Certified bond orders and spin densities of a nine-site piece of the square lattice in the attractive Hubbard model

The sites, with one orbital each, lie on a square grid:

 1   2   3
 4   5   6
 7   8   9

The 12 nearest-neighbour bonds are 1–2–3, 4–5–6, 7–8–9, 1–4, 2–5, 3–6, 4–7, 5–8 and 6–9. The Hamiltonian is H = −t Σ hᵢⱼ + U Σ nᵢ↑nᵢ↓, where hᵢⱼ = Σσ (c†ᵢσ cⱼσ + h.c.) hops along a bond. Here t = 1 and U = −4, so energies are in units of t.

Consider the lowest state of this finite lattice model with seven electrons and total spin S = Sᶻ = 1/2, or the equal mixture if there are several. We bound its expectation values of 10 local operators X, such as h₁₂, Sᶻ₂, n₅↑n₅↓ and S₁·S₂. A bond's order is ⟨hᵢⱼ⟩/2.

Bounds are rounded outwards (lower ones down, upper ones up, after a tiny safety margin that can shift even round values). Ratios and percentages come from the printed numbers.

The one-electron levels are ±2.828, ±1.414 (twice) and 0 (three times), so seven free electrons leave an open shell, with one in the three orbitals at 0. A Lanczos vector of spin 1/2 over 10,584 determinants shows that the lowest doublet has ⟨H⟩ ≤ −18.7847, against −17.7507 for the best determinant found, a correlation energy of 1.0340. So that doublet's ⟨X⟩ lies between the least and greatest values over all moments that obey its ceiling on ⟨H⟩, make ⟨A†B⟩ a positive semidefinite matrix, and have ⟨A†Z⟩ = 0 for Z = Σnᵢ − 7 and the total Sᶻ − 1/2 and S⁺. They are also invariant under the eight permutations of the sites that preserve H. A and B run over 1, cᵢσ, nᵢ, nᵢ↑nᵢ↓, cᵢ↑cᵢ↓ and the spins Sᵢ and the families below, together with adjoints, spin-rotated images and i ↔ j.

level | added | moments | ⟨H⟩ ≥ | room under the ceiling | room/correlation energy | seconds for all X
1 | nᵢ↓cᵢ↑ on the 9 sites | 141 | −20.0533 | 1.2686 | 123% | 1.8
2 | c†ⱼ↓cᵢ↑cᵢ↓ on the 12 bonds; nᵢcⱼ↑ on the 12 bonds | 553 | −19.3954 | 0.6107 | 59% | 11
3 | c†c and cc on all 36 pairs (the D, Q and G conditions); c†ₖ↓cᵢ↑cᵢ↓ on the 14 pairs i, k two bonds apart; nᵢcₖ↑ on the 14 pairs i, k two bonds apart | 1801 | −19.0988 | 0.3141 | 30% | 190
4 | stationarity conditions, ⟨[H, A†B]⟩ = 0, true of any eigenstate, for A and B of the form cᵢ↑ or nᵢ↓cᵢ↑ | 1809 | −19.0843 | 0.2996 | 29% | 200

Each end of each interval on ⟨X⟩ has its own verified certificate.

X | level 1 | level 2 | level 3 | level 4 | symmetry-averaged trial state
h₁₂ | [0.50, 1.16] | [0.59, 1.10] | [0.654, 1.035] | [0.734, 0.970] | 0.899
h₂₅ | [0.04, 0.99] | [0.21, 0.95] | [0.319, 0.860] | [0.438, 0.782] | 0.614
h₁₂ − h₂₅ | [−0.42, 1.04] | [−0.29, 0.83] | [−0.160, 0.665] | [−0.025, 0.508] | 0.285
Sᶻ₁ | [−0.07, 0.17] | [−0.035, 0.140] | [−0.009, 0.111] | [0.018, 0.087] | 0.033
Sᶻ₂ | [−0.05, 0.18] | [−0.026, 0.151] | [0.001, 0.125] | [0.028, 0.098] | 0.087
Sᶻ₅ | [−0.19, 0.39] | [−0.14, 0.32] | [−0.067, 0.248] | [−0.020, 0.190] | 0.023
n₂↑n₂↓ | [0.03, 0.62] | [0.07, 0.56] | [0.126, 0.519] | [0.152, 0.469] | 0.413
n₅↑n₅↓ | [−0.01, 0.94] | [−0.01, 0.74] | [−0.001, 0.589] | [0.013, 0.528] | 0.079
S₁·S₂ | [−0.21, 0.16] | [−0.20, 0.15] | [−0.082, −0.010] | [−0.074, −0.023] | −0.048
S₂·S₅ | [−0.32, 0.19] | [−0.27, 0.17] | [−0.082, 0.018] | [−0.071, 0.007] | −0.027

No level proves that ⟨h₁₂⟩ > ⟨h₂₅⟩, as in the trial state. Subtracting level 4's intervals of h₁₂ and h₂₅ would give [−0.048, 0.532], 1.09 times as wide as bounding the difference itself. Stationarity narrows the intervals by 13% for n₅↑n₅↓ up to 44% for Sᶻ₂.

A worse trial state raises the ceiling. At level 3 the interval for h₂₅ then grows like this:

ceiling raised by | room | interval | width/√room
0 | 0.3141 | [0.319, 0.860] | 0.97
0.3 | 0.6141 | [0.185, 0.920] | 0.94
0.9 | 1.2141 | [0.002, 0.977] | 0.88
5 | 5.3141 | [−0.664, 1.001] | 0.72

From the first row to the third, the width goes as the room to the power 0.44.